Bounds on the spread of a π₁ hole in 4-chloroaniline

4-Chloroaniline, C₆H₆ClN, is the planar ring C(NH₂)–CH–CH–C(Cl)–CH–CH, numbered 1 to 6 in that order, with N7 on C1 and Cl8 on C4. The ring atoms lie on a circle in the yz plane, with z pointing from its centre to C1 and numbers increasing from +z towards +y, and outside bonds are radial (120° angles within substituents). Its bonds, and their symmetric copies, are C1–C2 = 1.41, C2–C3 = 1.39, C3–C4 = 1.40, C1–N7 = 1.38, C4–Cl8 = 1.76, N–H = 1.01 and C–H = 1.09 Å. Ĥ is the Coulomb Hamiltonian of 10 π electrons (56 more are frozen) in 8 orbitals: π₁² π₂² π₃² π₄² π₅² of Hartree–Fock (RHF) in cc-pVDZ, and the 3 virtual π combinations closest to the STO-3G space. Its rounded integrals define a finite-basis problem, not the continuum one. Energies are in eV, with totals counted from E(RHF) = −744.674 Eh. The Fock levels are π₁ −14.92 (21% on C1), π₂ −13.50 (42% on Cl8), π₃ −11.53 (41% on Cl8), π₄ −9.50 (26% each on C2 and C6), π₅ −7.75 (25% on C4), π₆ 6.31 (26% each on C3 and C5), π₇ 6.59 (35% on C1) and π₈ 12.48 (20% on C1). Percentages are uncertified weights of orbitals on atoms and, below, of vectors in excitations i → a of the RHF determinant (only the largest are listed).

ψ is the lowest of 616 ¹A₁ states (in C₂v). An electron is suddenly removed from π₁. Bound the probability F(t) that the ion is left less than t above ψ, from k Lanczos steps on the normalized hole state. Their diagonal and off-diagonal elements a_k and b_k are fixed by its first 2k energy moments (ψ comes from an untimed, verified diagonalization). Bounds are rounded outwards. Widths are taken from the printed bounds; other table entries, intermediate steps and diagnostics use unrounded values.

The π₁ spin orbital has occupation 0.9896, and its hole spreads over 1204 ²B₁ states with mean a₁ = 15.096, against Koopmans' 14.92. The variance, b₁² = 3.213², is 30% π₂ π₅ → π₇, 18% π₄ π₅ → π₆ and 9.5% π₂ π₄ → π₆. By Cantelli, F(11) ≤ 3.213²/(3.213² + 4.096²) < 0.382 and F(23) ≥ 7.904²/(3.213² + 7.904²) ≈ 0.858.

With a₂ = 22.355 and b₂ = 6.227, the orthonormal polynomials at t = 17 are p₁ = 1.904/3.213 = 0.5926 and p₂ = (−5.355×0.5926 − 3.213)/6.227 = −1.0256. So a line at 17 can hold at most 1/(1 + 0.5926² + 1.0256²) ≈ 0.417. It does so when the Lanczos matrix is extended to 3×3 with the diagonal element 17 − 6.227×0.5926/(−1.0256) ≈ 20.6, which gives the rounded weights 0.5492 at 12.8, 0.4161 at 17 and 0.0347 at 28.2. By the Chebyshev–Markov–Stieltjes inequalities, its weight below t, without and with that line, encloses the true one: F(17) is in [0.549, 0.966]. No gap is needed.

The chain goes on with (a, b) = (29.3, 8.8), (34.2, 14.3), …, and 32 steps take 55 ms. The table bounds F(t), and its last row the most that any cell of a fine partition of the energy axis can hold:
t | k = 1 | k = 2 | k = 4 | k = 8 | k = 16 | k = 32
11 | [0, 0.382] | [0, 0.170] | [0, 0.038] | [0, 0.017] | [0, 0.003] | [0.001, 0.002]
13 | [0, 0.702] | [0, 0.610] | [0, 0.530] | [0, 0.504] | [0, 0.383] | [0.022, 0.068]
14 | [0, 0.896] | [0, 0.894] | [0.120, 0.816] | [0.229, 0.778] | [0.475, 0.707] | [0.650, 0.655]
15 | [0, 1] | [0.129, 0.942] | [0.446, 0.850] | [0.513, 0.817] | [0.609, 0.746] | [0.653, 0.660]
16 | [0.073, 1] | [0.375, 0.956] | [0.585, 0.882] | [0.616, 0.857] | [0.648, 0.816] | [0.662, 0.796]
17 | [0.259, 1] | [0.549, 0.966] | [0.652, 0.918] | [0.672, 0.901] | [0.691, 0.884] | [0.775, 0.822]
19 | [0.596, 1] | [0.722, 0.983] | [0.734, 0.977] | [0.766, 0.961] | [0.824, 0.931] | [0.863, 0.906]
23 | [0.858, 1] | [0.859, 1] | [0.907, 0.996] | [0.919, 0.993] | [0.935, 0.988] | [0.950, 0.980]
any one line | ≤ 1 | ≤ 0.92 | ≤ 0.79 | ≤ 0.72 | ≤ 0.66 | ≤ 0.63

Diagonalization (uncertified) finds the main lines 0.62 at 13.28 (59% π₁ hole), 0.13 at 15.91 (41% π₄ π₅ → π₆), 0.039 at 17.72 (16% π₅² → π₈) and 0.041 at 18.12 (26% π₃ π₅ → π₇). The widest interval left, at t = 16, is 0.09 eV from the line at 15.91. By k = 32, at least 37% of the π₁ hole is provably outside its strongest line.

For each hole, the same bounds on F at a window's two ends bound the weight in it:
hole | occupation | a₁ | b₁ | k | heaviest Ritz line | window | weight in it
π₁ | 0.990 | 15.10 | 3.21 | 32 | 0.619 at 13.28 | 11 to 15 | [0.651, 0.658]
π₂ | 0.994 | 13.60 | 2.99 | 32 | 0.727 at 12.64 | 11 to 15 | [0.893, 0.902]
π₃ | 0.993 | 11.64 | 2.91 | 32 | 0.842 at 10.72 | 9 to 13 | [0.863, 0.879]
π₄ | 0.964 | 10.19 | 3.07 | 32 | 0.911 at 9.32 | 7 to 11 | [0.911, 0.912]
π₅ | 0.969 | 8.29 | 3.23 | 32 | 0.944 at 7.57 | 6 to 10 | [0.943, 0.944]